He₂³⁺ along a magnetic field of 1.2e9 T

Nuclei of charges 2 and 2 are fixed on the z axis at −0.25 and 0.25, at distances r₁ and r₂ from the electron. In atomic units the nonrelativistic electron has H = ½(p + A)² − 2500 − 2/r₁ − 2/r₂, with A = 2500(−y, x, 0), so B = 5000, and the lowest Landau level is at 0. In the 3D continuum, enclose E, the lowest level with L_z = −2.

Bounds, including those on constants and percentages, are rounded outwards (lower ones down, upper ones up), as are the least and greatest depths. Gaps and percentages come from the printed numbers.

A share 0.015 of p²/2 holds the united charge's level n = 3 at −(8/9)/0.015, and lowers the Landau level by 7500(1 − √0.985) ≈ 56.5, so E ≥ −116.

The Landau level n costs 5000n. Let Vₙ(z) be the attraction's element between levels 0 and n. A unit charge at the origin has V₀ = 50·[(3 − 4ζ² + 4ζ⁴)g + 6ζ − 4ζ³]/8, with ζ = 50·|z| and g = √π exp(ζ²) erfc ζ. That peaks at (3/8)√(2500π) ≤ 33.3, where (Vₙ/V₀)² = 1/12, 3/128 and 5/512 for n = 1, 2, 3, and falls as 1/|z| − 0.0006/|z|³. On n ≥ 1, a computed matrix norm gives 1/r ≤ 0.53n√B, so the attraction uses at most 4·0.53/√5000 ≤ 0.03 of those levels' cost. Completing the square on them puts E between the lowest levels of the 1D wells V₀ (of all the nuclei) and
  W = V₀ + Y/0.97,  Y = Σ Vₙχₙ over all n ≥ 1.
Freezing z gives χₙ = Vₙ/(5000n), and Schur's test allows the smoothed χₙ = (5000n + ½p_z²)⁻¹Vₙ. The table's Y is summed from unrounded Vₙ.
z | axial attraction | V₀ | V₁ | V₂ | frozen Y | smoothed Y
0 | 16.0 | 15.8 | 0.0854 | 0.0011 | 1.5e-6 | 1.5e-6
0.25 | ∞ | 70.5 | 19.2 | 10 | 0.089 | 0.073
0.2575 | 271 | 67.7 | 17.0 | 8.3 | 0.067 | 0.058
0.265 | 137 | 61.7 | 12.9 | 5.4 | 0.037 | 0.036
0.28 | 70.4 | 49.0 | 6.62 | 1.9 | 0.0092 | 0.010
0.31 | 36.9 | 32.6 | 1.93 | 0.28 | 7.5e-4 | 9.0e-4
0.4 | 16.4 | 16.1 | 0.188 | 0.0063 | 7.1e-6 | 7.4e-6
0.85 | 5.15 | 5.15 | 0.00371 | 7.8e-6 | 2.7e-9 | 2.8e-9

The nodes of u″ = −q²u, q² = 2(depth + ε), count the levels below ε. Take ε = −32.4 with the frozen W's greatest depth in each step, and ε = −22.4 with V₀'s least. Start from u′(0) = 0, by symmetry, and carry q and u′/u unrounded.
z | greatest | q | final u′/u | least | q | final u′/u
0 to 0.12 | 20.3 | 4.92i | 2.61 | 15.8 | 3.63i | 1.49
0.12 to 0.17 | 27.9 | 3.00i | 2.70 | 20.2 | 2.10i | 1.59
0.17 to 0.2 | 37.8 | 3.29 | 2.20 | 27.7 | 3.26 | 1.21
0.2 to 0.22 | 49.6 | 5.87 | 1.45 | 37.7 | 5.53 | 0.586
0.22 to 0.24 | 66.1 | 8.21 | 0.0826 | 49.5 | 7.36 | −0.500
0.24 to 0.26 | 70.6 | 8.74 | −1.46 | 65.8 | 9.32 | −2.28
0.26 to 0.28 | 66 | 8.20 | −2.90 | 49 | 7.29 | −3.51
0.28 to 0.3 | 49.2 | 5.80 | −3.80 | 36.9 | 5.39 | −4.41
0.3 to 0.34 | 37 | 3.03 | −4.92 | 24.1 | 1.84 | −5.52
0.34 to 0.4 | 24.2 | 4.05i | −5.56 | 16 | 3.58i | −7.06
Beyond 0.4 the depths 16.1 and 0 add a node if u′/u < −5.71 and −6.69. With 0 and 1 nodes in z > 0, −32.4 ≤ E ≤ −22.4.

With fine steps, and χ₁ to χ_N smoothed and used in the trial f(z)(|0⟩ + Σχₙ|n⟩):
N | lower | upper | gap/binding | seconds
0 | −27.335 | −27.323 | 0.044% | 0.6
1 | −27.3337 | −27.3306 | 0.011% | 0.6
3 | −27.3336 | −27.3315 | 0.0077% | 0.6
10 | −27.3336 | −27.3316 | 0.0073% | 0.6
40 | −27.3336 | −27.3316 | 0.0073% | 0.6
Relative gaps use the electron's binding energy at the best upper bound, 27.3316, or about 744 eV. The adiabatic approximation, which keeps V₀ alone, has its level between −27.3247 and −27.3232. So the fine steps account for a gap of at most 0.0055%, and that approximation misses between 0.025% and 0.039% of the binding. The binding energy is overstated 4.2 times by the shared kinetic energy.

The adiabatic state has ⟨V₀⟩ ≈ 32.2 and √⟨z²⟩ ≈ 0.258 (uncertified), and rms distance from the axis √(6/5000) ≈ 0.0346.

At spacing R the nuclei repel with 4/R:
R | E from | to | total from | to
0.125 | −44.470 | −44.466 | −12.470 | −12.466
0.25 | −35.918 | −35.915 | −19.918 | −19.915
0.375 | −30.584 | −30.581 | −19.918 | −19.914
0.5 | −27.334 | −27.331 | −19.334 | −19.331
0.75 | −24.114 | −24.111 | −18.781 | −18.777
1 | −22.859 | −22.856 | −18.859 | −18.856
2 | −21.638 | −21.636 | −19.638 | −19.636
So the total has a local minimum between R = 0.125 and 0.5. A lone He⁺ with L_z = −2 has its lowest level between −20.632 and −20.630, below every total here.